Casimir bounds for Fe₇ as a sulfide-bridged vertex-sharing double cubane

Sites 1, 2, 3, 5, 6, 7 are Fe²⁺ (s = 2); site 4 is Fe³⁺ (s = 5/2). H = Σ J Sᵢ·Sⱼ over 12 bonds (model values, cm⁻¹):
J = 200 on 1–4, 2–4, 3–4, 4–5, 4–6, 4–7
J = 150 on 1–2, 1–3, 2–3, 5–6, 5–7, 6–7
Bound E₀, the lowest of its 93,750 energies, by splitting H into solvable pieces.

Bounds are rounded outwards (lower ones down, upper ones up). Gaps, the slack and its shares come from the printed numbers.

If H is a sum of pieces, E₀ is at least the sum of their lowest eigenvalues. S(A) sums the spins on the sites A, so S(A)² = Σ s(s+1) + 2Σ Sᵢ·Sⱼ. Two such spins of sizes a and b, coupled to c (written a ⊗ b → c), have S(A)·S(B) = [c(c+1) − a(a+1) − b(b+1)]/2. Images are under the 72 symmetries generated by (2 3), (6 7), (5 6), (1 2) and (1 5)(2 6)(3 7).

Minimizing each bond, E₀ ≥ −6×150×2×(2 + 1) − 6×200×2×(5/2 + 1) = −13800. That would need S₄·S(1,2,3,5,6,7) = −6×7 = −42, below its minimum −32.5.

A star is a site with some of its neighbours. A linear program shares the couplings among stars:
  125 S₄·S(1,2,3,5,6,7) ≥ −125×(5/2)×(12 + 1) = −4062.5
  75 S₁·S(2,3,4) ≥ −75×2×(13/2 + 1) = −1125; likewise S₂·S(1,3,4), S₃·S(1,2,4), S₅·S(4,6,7), S₆·S(4,5,7) and S₇·S(4,5,6)
Pairs in several pieces get their full J: 2×75 = 150 on 1–2; 125 + 75 = 200 on 1–4 (and pairs equivalent by symmetry). So E₀ ≥ −4062.5 − 6×1125 = −10812.5. No weights do better: ⟨Sᵢ·Sⱼ⟩ = −115/24 on 1–2, 1–3, 2–3, 5–6, 5–7, 6–7; −65/12 on 1–4, 2–4, 3–4, 4–5, 4–6, 4–7 obeys all such inequalities at this energy. But it makes S(1,2,3,4)² = 26.75 + 2×(−3×115/24 − 3×65/12) = −34.5, below its minimum 0.75.

Adding triangles and tetrahedra:
  50 S₄·S(1,2,3,5,6,7) ≥ −50×(5/2)×(12 + 1) = −1625
  75 S(1,2,3,4)² ≥ 75×(1/2)×(3/2) = 56.25; likewise S(4,5,6,7)²
Pairs in several pieces get their full J: 150 + 50 = 200 on 1–4 (and pairs equivalent by symmetry). Subtract the squares' s(s+1) terms, 150×8.75 + 450×6 = 4012.5. So E₀ ≥ −1625 + 2×56.25 − 4012.5 = −5525. Bicliques such as S(1,2)·S(3,4) gain nothing.

S(A)², S(B)² and S(A)·S(B) commute, so mixed pieces are solvable too, bonded or not:
  200 S₄·S(1,2,3,5,6,7) + (525/13) S(1,2,3,5,6,7)² is least at 5/2 ⊗ 6 → 7/2: 200×(−35/2) + (525/13)×42 = −23450/13
  −(1050/13) S(1,2,3)·S(5,6,7) + (450/13) S(1,2,3)² + (450/13) S(5,6,7)² is least at 6 ⊗ 6 → 12: −(1050/13)×36 + (450/13)×42 + (450/13)×42 = 0
Pairs in several pieces get their full J: 1050/13 + 900/13 = 150 on 1–2; 1050/13 − 1050/13 = 0 on 1–5. Subtract the squares' s(s+1) terms, 450×6 = 2700. So E₀ ≥ −23450/13 − 2700 = −58550/13.

Any state's mean energy bounds E₀ from above. A collinear state with 2, 4, 5 down frustrates 1–3, 2–4, 4–5, 6–7 and gives −4×1000 − 4×600 + 2×600 + 2×1000 = −3200. In a coupled state Sᵢ acts as gᵢS(A) (projection theorem), with g = 1 at first. Joining A to B adds the energy K times the product S(A)·S(B), where K = Σ J gᵢgⱼ over the bonds between them:
  Align S(2,3) to 4: g = 1/2, inner bonds 150×4 = 600.
  Align S(6,7) to 4: g = 1/2, inner bonds 150×4 = 600.
  S₅ with S(6,7), 2 ⊗ 4 → 3: product (12 − 6 − 20)/2 = −7, K = 2×150×(1/2) = 150, energy −1050; g scales by (6 − 7)/12 = −1/12 and 13/12.
  S₁ with S(2,3), 2 ⊗ 4 → 3: product (12 − 6 − 20)/2 = −7, K = 2×150×(1/2) = 150, energy −1050; g scales by (6 − 7)/12 = −1/12 and 13/12.
  S(1,2,3) with S(5,6,7), 3 ⊗ 3 → 6: product (42 − 12 − 12)/2 = 9, K = 0, energy 0; g scales by 1/2 and 1/2.
  S(1,2,3,5,6,7) with S₄, 6 ⊗ 5/2 → 7/2: product (15.75 − 42 − 8.75)/2 = −17.5, K = 2×200×(−1/24) + 4×200×(13/48) = 200, energy −3500.
So E₀ ≤ 2×600 − 2×1050 − 3500 = −4400, with S = 7/2.

method | certified E₀ | relative gap to −4400.0
12 bonds | ≥ −13800.0 | 214%
+ 81 stars | ≥ −10812.5 | 146%
+ 10 triangles and tetrahedra | ≥ −5525.0 | 26%
+ 6 bicliques | ≥ −5525.0 | 26%
2 pieces as above | ≥ −4503.9 | 2.4%
SDP, ⟨O†O⟩ ≥ 0 for O linear in the spins (3 moments, <0.1 s) | ≥ −5033.4 | 14%
SDP, O quadratic (19 moments, <0.1 s) | ≥ −4435.0 | 0.80%
collinear | ≤ −3200.0 | 27%
coupled | ≤ −4400.0 | 0
matrix-product state (23 multiplets kept, S = 7/2, 2 s) | ≤ −4399.99 | <0.001%

Uncertified ⟨Sᵢ·Sⱼ⟩, averaged over images, in the matrix-product state (coupled state in brackets): −1.00 (−1.00) on 1–2, −2.92 (−2.92) on 1–4. The last split's slack, −4400 + 4503.9 = 103.9, divides among its pieces by how far their means in that state (from unrounded correlations) exceed their minima:
piece | mean | minimum | share with images
−(1050/13) S(1,2,3)·S(5,6,7) + (450/13) S(1,2,3)² + (450/13) S(5,6,7)² | 104 | 0 | 100%
200 S₄·S(1,2,3,5,6,7) + (525/13) S(1,2,3,5,6,7)² | −23450/13 | −23450/13 | 0%